From D towards DQG, one inequality at a time: CBi, (7e, 7o)

The bond length is set to 2.07 Å. H is the Coulomb Hamiltonian of 7 electrons in the 7 natural orbitals of a ²A₁ CASSCF/def2-SVP (core potential on Bi) solution, with 11 inner orbitals (6 a₁, 1 a₂, 2 b₁, 2 b₂) kept full. This finite model is defined by its integrals in double precision, and its lower bounds say nothing about the continuum.

Orbitals (C2v labels; main atomic weights):
1 (a₁): σ; C 2s 61%, Bi 6p 32%
2 (b₁), 3 (b₂): π; Bi 6p 54%, C 2p 45%
4 (a₁): σ; C 2p 66%, C 2s 20%
5 (b₁), 6 (b₂): π*; C 2p 55%, Bi 6p 45%
7 (a₁): σ*; Bi 6p 52%, C 2p 26%

The determinant Φ with occupations |2221000⟩ and unpaired spins up lies at −251.1737 hartree. E is H's lowest doublet eigenvalue, in millihartree (mEh) from there, and −E will be called the correlation energy. Starting from the D lower bound, how much does each short violated inequality of type Q or G buy?

Energy bounds are rounded outwards (lower ones down, upper ones up). The gaps and percentages that follow come from the printed numbers.

⟨H⟩ is linear in the one- and two-electron density matrices (the moments), so its minimum under conditions that every state obeys is a lower bound, here certified in interval arithmetic. The minimizing moments are called the optimum. With annihilators a, occupations n = a†a and their total N, ⟨B†B⟩ ≥ 0 for any linear combination B of monomials aa (D), a†a† (Q) or a†a (G). With S_z = S = 1/2, the sum rules are ⟨X(N↑ − 4)⟩ = ⟨X(N↓ − 3)⟩ = ⟨XS₊⟩ = 0 for X = 1 or a†a.

Full CI (208 ²A₁ functions) gives a state Ψ with the leading weights |2221000⟩ 0.749, |2021200⟩ 0.045, |2201020⟩ 0.045, |2111110⟩ 0.039, |2121100⟩ 0.029, |2211010⟩ 0.029 and occupations 1.950, 1.788, 1.788, 1.003, 0.216, 0.216, 0.039. Another doublet lies only about 39 mEh higher, so an optimum may resemble a mixture of states more than Ψ. Ψ proves E ≤ −156.4 and is numerically exact, so a lower bound's gap to that is its own slack. D gives E ≥ −2023.0, a gap of 1193% of the correlation energy, and DQG gives E ≥ −179.4 (15%, in 0.2 s). Each step below finds a few monomials that expose a violation in the last optimum, imposes the condition on all their combinations (a small block of its matrix), and minimizes again. Progress is given as a share of the way from D to DQG. Moments are uncertified, and those of the D optimum include the occupations 2.975, 0.118, 0.118, 3.115, 0.048, 0.048, 0.579.

Step 1. The optimum violates G on orbitals 1, 4 [σ]. For B = a†₄↑a₁↑, B†B = n₁↑(1−n₄↑) = n₁↑ − n₁↑n₄↑ has the mean 0.054 in Ψ, but −2.887 in that optimum. Then E ≥ −1948.2, up by 74.8, and 4.1% of the way.

Step 2. The optimum violates G on orbitals 1, 4 [σ]. Take B₁ = a†₄↓a₁↓ and B₂ = a†₁↑a₄↑.
rounded mean of | Ψ | after step 1
B₁†B₁ = n₁↓(1−n₄↓) = n₁↓ − n₁↓n₄↓ | 0.923 | −0.244
B₂†B₂ = (1−n₁↑)n₄↑ = n₄↑ − n₁↑n₄↑ | 0.018 | −0.355
B₁†B₂ = a†₁↓a₄↓a†₁↑a₄↑ = a†₁↑a†₁↓a₄↓a₄↑ | 0.001 | −1.568
The last column's −0.355 for B₂ is already impossible, and the cross term makes it worse. For B = B₁ + B₂, ⟨B†B⟩ = −0.244 − 0.355 − 2×1.568 = −3.735, against 0.943 in Ψ. Then E ≥ −1898.3, up by 49.9, and 6.8% of the way.

Step 3. The optimum violates G on orbitals 1 [σ] and 2 [π]. For B = a†₁↑a₂↑, B†B = (1−n₁↑)n₂↑ = n₂↑ − n₁↑n₂↑ has the mean 0.016 in Ψ, but −0.788 in that optimum. Then E ≥ −1895.6, up by 2.7, and 6.9% of the way.

Step 4. The optimum violates G on orbitals 1 [σ] and 3 [π]. For B = a†₁↑a₃↑, B†B = (1−n₁↑)n₃↑ = n₃↑ − n₁↑n₃↑ has the mean 0.016 in Ψ, but −1.472 in that optimum. Then E ≥ −1850.5, up by 45.1, and 9.4% of the way.

Step 5. The optimum violates Q on orbitals 1, 4 [σ]. For B = a†₁↓a†₄↑, B†B = (1−n₁↓)(1−n₄↑) = 1 − n₁↓ − n₄↑ + n₁↓n₄↑ has the mean 0.005 in Ψ, but −0.744 in that optimum. Then E ≥ −1816.8, up by 33.7, and 11% of the way.

Step 6. The optimum violates G on orbitals 1, 4 [σ]. Take B₁ = a†₄↑a₄↓ and B₂ = a†₄↑a₁↓.
rounded mean of | Ψ | after step 5
B₁†B₁ = (1−n₄↑)n₄↓ = n₄↓ − n₄↑n₄↓ | 0.045 | 0.378
B₂†B₂ = n₁↓(1−n₄↑) = n₁↓ − n₁↓n₄↑ | 0.050 | −0.153
B₁†B₂ = (1 − n₄↑)a†₄↓a₁↓ | −0.001 | −1.034
The last column's −0.153 for B₂ is already impossible, and the cross term makes it worse. For B = B₁ + B₂, ⟨B†B⟩ = 0.378 − 0.153 − 2×1.034 = −1.843, against 0.093 in Ψ. Then E ≥ −1746.2, up by 70.6, and 15% of the way.

Step 7. The optimum violates Q on orbitals 1, 4 [σ]. For B = a†₁↑a†₄↓, B†B = (1−n₁↑)(1−n₄↓) = 1 − n₁↑ − n₄↓ + n₁↑n₄↓ has the mean 0.015 in Ψ, but −0.877 in that optimum. Then E ≥ −1688.1, up by 58.1, and 18% of the way.

Step 8. The optimum violates G on orbitals 1 [σ], 2 [π], 4 [σ] and 5 [π*]. Take B₁ = a†₄↑a₅↑ and B₂ = a†₁↑a₂↑.
rounded mean of | Ψ | after step 7
B₁†B₁ = (1−n₄↑)n₅↑ = n₅↑ − n₄↑n₅↑ | 0.028 | 0.265
B₂†B₂ = (1−n₁↑)n₂↑ = n₂↑ − n₁↑n₂↑ | 0.016 | 0.000
B₁†B₂ = a†₅↑a₄↑a†₁↑a₂↑ = a†₁↑a†₅↑a₄↑a₂↑ | −0.001 | 0.751
In the last column B₂ has a mean square of about zero, which by Cauchy–Schwarz leaves no room for such a cross term. For B = B₁ − B₂, ⟨B†B⟩ = 0.265 + 0.000 − 2×0.751 = −1.237, against 0.046 in Ψ. Then E ≥ −1686.8, up by 1.3, and 18% of the way.

Step 9. The optimum violates G on orbitals 1 [σ], 3 [π], 4 [σ] and 6 [π*]. Take B₁ = a†₄↑a₆↑ and B₂ = a†₁↑a₃↑.
rounded mean of | Ψ | after step 8
B₁†B₁ = (1−n₄↑)n₆↑ = n₆↑ − n₄↑n₆↑ | 0.028 | 0.407
B₂†B₂ = (1−n₁↑)n₃↑ = n₃↑ − n₁↑n₃↑ | 0.016 | 0.000
B₁†B₂ = a†₆↑a₄↑a†₁↑a₃↑ = a†₁↑a†₆↑a₄↑a₃↑ | 0.001 | −1.442
In the last column B₂ has a mean square of about zero, which by Cauchy–Schwarz leaves no room for such a cross term. For B = B₁ + B₂, ⟨B†B⟩ = 0.407 + 0.000 − 2×1.442 = −2.477, against 0.046 in Ψ. Then E ≥ −1653.9, up by 32.9, and 20% of the way.

Step 10. The optimum violates Q on orbitals 1, 4 [σ]. Take B₁ = a†₁↑a†₄↓ and B₂ = a†₁↑a†₁↓.
rounded mean of | Ψ | after step 9
B₁†B₁ = (1−n₁↑)(1−n₄↓) = 1 − n₁↑ − n₄↓ + n₁↑n₄↓ | 0.015 | 0.000
B₂†B₂ = (1−n₁↑)(1−n₁↓) = 1 − n₁↑ − n₁↓ + n₁↑n₁↓ | 0.008 | −0.088
B₁†B₂ = −(1 − n₁↑)a†₁↓a₄↓ | 0.001 | 0.555
The last column's −0.088 for B₂ is already impossible, and the cross term makes it worse. For B = B₁ − B₂, ⟨B†B⟩ = 0.000 − 0.088 − 2×0.555 = −1.198, against 0.021 in Ψ. Then E ≥ −1628.1, up by 25.8, and 21% of the way.

Some later steps, taken in the same way:
step | type | the block's lowest eigenvalue | E ≥ | of the way | gap over −E
15 | Q | −0.44 | −1567.0 | 25% | 902%
20 | G | −0.38 | −1538.5 | 26% | 884%
30 | G | −0.30 | −1453.7 | 31% | 829%
40 | Q | −0.31 | −1419.9 | 33% | 808%

At step 10, withdrawing the block of step 1, 2, 3, 4, 5, 6, 7, 8, 9 or 10 would cost under 0.1, 75.0, under 0.1, under 0.1, 98.1, 65.3, under 0.1, 36.2, 36.2 or 25.8 mEh. After step 40, the whole matrices still have an eigenvalue of −0.55 in Q and −2.7 in G.